Order of two Bloch levels at Γ in a rectangular lattice with plane group p2mg

A particle in the infinite continuum has H = −∇² + V, with

V = −0.2 C₁ − 0.3 C₂
C₁ = cos y
C₂ = sin x sin y

The coordinates are the phases bᵢ·r of the cell's reciprocal basis, so ∇² = ∂x² + 0.75∂y², with energies in units of ħ²b₁²/2m. Reciprocal vectors G = (h, j) have integer entries, and |G|² = h² + 0.75j².

At Bloch vector k = (0, 0), sector A is even under (x, y) → (−x + π, y), and odd under (−x, −y). Sector B is even under (−x + π, y) and (−x, −y). Bound their lowest levels, E_A and E_B, and Δ = E_B − E_A.

Bounds are rounded outwards (lower ones down, upper ones up). Percentages, and bounds on Δ for this V, come from the printed numbers.

Term by term V ≥ −(0.2×1 + 0.3×1) = −0.5, and subdividing the cell proves V ≥ v = −0.361.

Sector A has symmetrized waves of kinetic energy 0.75, 1, 1.75, …, of which six are needed.

function | kinetic energy t | mean square
f₁ = sin y | 0.75 | 1/2
f₂ = sin x | 1 | 1/2
f₃ = sin x cos y | 1.75 | 1/4
f₄ = sin 2y | 3 | 1/2
f₅ = sin x cos 2y | 4 | 1/4
f₆ = cos 2x sin y | 4.75 | 1/4

C₁f₁ = (1/2) f₄
C₂f₁ = (1/2) f₂ − (1/2) f₅
Vf₁ = −0.15 f₂ − 0.1 f₄ + 0.15 f₅
C₁f₂ = f₃
C₂f₂ = (1/2) f₁ − (1/2) f₆
Vf₂ = −0.15 f₁ − 0.2 f₃ + 0.15 f₆

So f₁ has energy θ = 0.75, and squared couplings (after normalization) w₂ = 0.15² = 0.0225, w₄ = 0.1² = 0.01 and w₅ = 0.15²/2 = 0.01125. Orthogonal to f₁ and f₂, H ≥ t + v ≥ 1.75 − 0.361 = 1.389. So E = 0.666 is a lower bound if the Schur complement of H − E on f₁ and f₂ is nonnegative. Each other function lowers that by at most the product of its couplings over t + v − E, which leaves 1/2 × [[a, b], [b, c]], with
a = 0.084 − 0.01/1.973 − 0.01125/2.973 ≥ 0.0751
c = 0.334 − 0.02/0.723 − 0.01125/3.723 ≥ 0.3033
b = −0.15
As a > 0 and ac ≥ b², E_A ≥ 0.666. From above, f₁ + u f₂ has energy (0.75 − 0.3 u + u²)/(1 + u²), and u = 0.47 gives E_A ≤ 0.680.

Sector B starts at t = 0, 0.75, 1.75, …, of which five are needed.

function | t | mean square
g₁ = 1 | 0 | 1
g₂ = cos y | 0.75 | 1/2
g₃ = sin x sin y | 1.75 | 1/4
g₄ = cos 2y | 3 | 1/2
g₅ = sin x sin 2y | 4 | 1/4

C₁g₁ = g₂
C₂g₁ = g₃
Vg₁ = −0.2 g₂ − 0.3 g₃
C₁g₂ = (1/2) g₁ + (1/2) g₄
C₂g₂ = (1/2) g₅
Vg₂ = −0.1 g₁ − 0.1 g₄ − 0.15 g₅

Here θ = 0, and w₂ = 0.2²/2 = 0.02 and w₃ = 0.3²/4 = 0.0225. Keeping g₁ and g₂, with E = −0.0413 below 1.75 − 0.361:
a = 0.0413 − 0.0225/1.4303 ≥ 0.02556
c = 0.39565 − 0.005/2.6803 − 0.005625/3.6803 ≥ 0.39225
b = −0.1
As a > 0 and ac ≥ b², E_B ≥ −0.0413. From above, g₁ + u g₂ has energy (−0.2 u + 0.375 u²)/(1 + 0.5 u²), and u = 0.26 gives E_B ≤ −0.0257.

So far −0.7213 ≤ Δ ≤ −0.6917, which already puts B lower. Now let P project on a sector's n functions of least kinetic energy, listed above or not. Ritz's upper bound ignores the rest. Schur's lower bound keeps the couplings to them, but lowers V to −0.361 among them. Aronszajn's lowers W = V + 0.361 ≥ 0 to WP(PWP)⁻¹PW, and also bounds the second level, which Temple's inequality needs.

sector | n | Ritz (upper) | Schur | Aronszajn | Temple | (upper − best lower)/splitting | time
A | 1 | 0.75 | 0.53 | 0.57 | 0.37 | 25% | 3 ms
A | 3 | 0.6763 | 0.6683 | 0.6686 | 0.6235 | 1.1% | 2 ms
A | 7 | 0.669343 | 0.669328 | 0.669328 | 0.669107 | 0.0021% | 2 ms
B | 1 | 0.000 | −0.061 | −0.053 | −0.090 | 7.5% | 4 ms
B | 3 | −0.03796 | −0.03823 | −0.03822 | −0.03911 | 0.037% | 3 ms
B | 7 | −0.0381914 | −0.0381974 | −0.0381974 | −0.0382407 | 0.00085% | 3 ms

Hence −0.7075404 ≤ Δ ≤ −0.7075194, and B is lower. Among all the levels at this k (uncertified), E_A is band 2 and E_B is band 1.

First-order perturbation theory gives Δ = −0.75. Second order gives 0.75 − 0.0225/0.25 − 0.01/2.25 − 0.01125/3.25 ≈ 0.65209 for A, which is provably too low, by about 2.4% of |Δ|. For B it gives 0 − 0.02/0.75 − 0.0225/1.75 ≈ −0.03952, which is provably too low, by about 0.19% of |Δ|.

With λV in place of V, the two unrounded second-order sums predict Δ ≈ −0.75 + 0.05838 λ².

λ | predicted | certified Δ
−1 | −0.692 | [−0.708, −0.707]
0.25 | −0.746 | [−0.747, −0.746]
0.5 | −0.735 | [−0.737, −0.736]
1 | −0.692 | [−0.708, −0.707]
2 | −0.516 | [−0.645, −0.644]
4 | 0.184 | [−0.547, −0.546]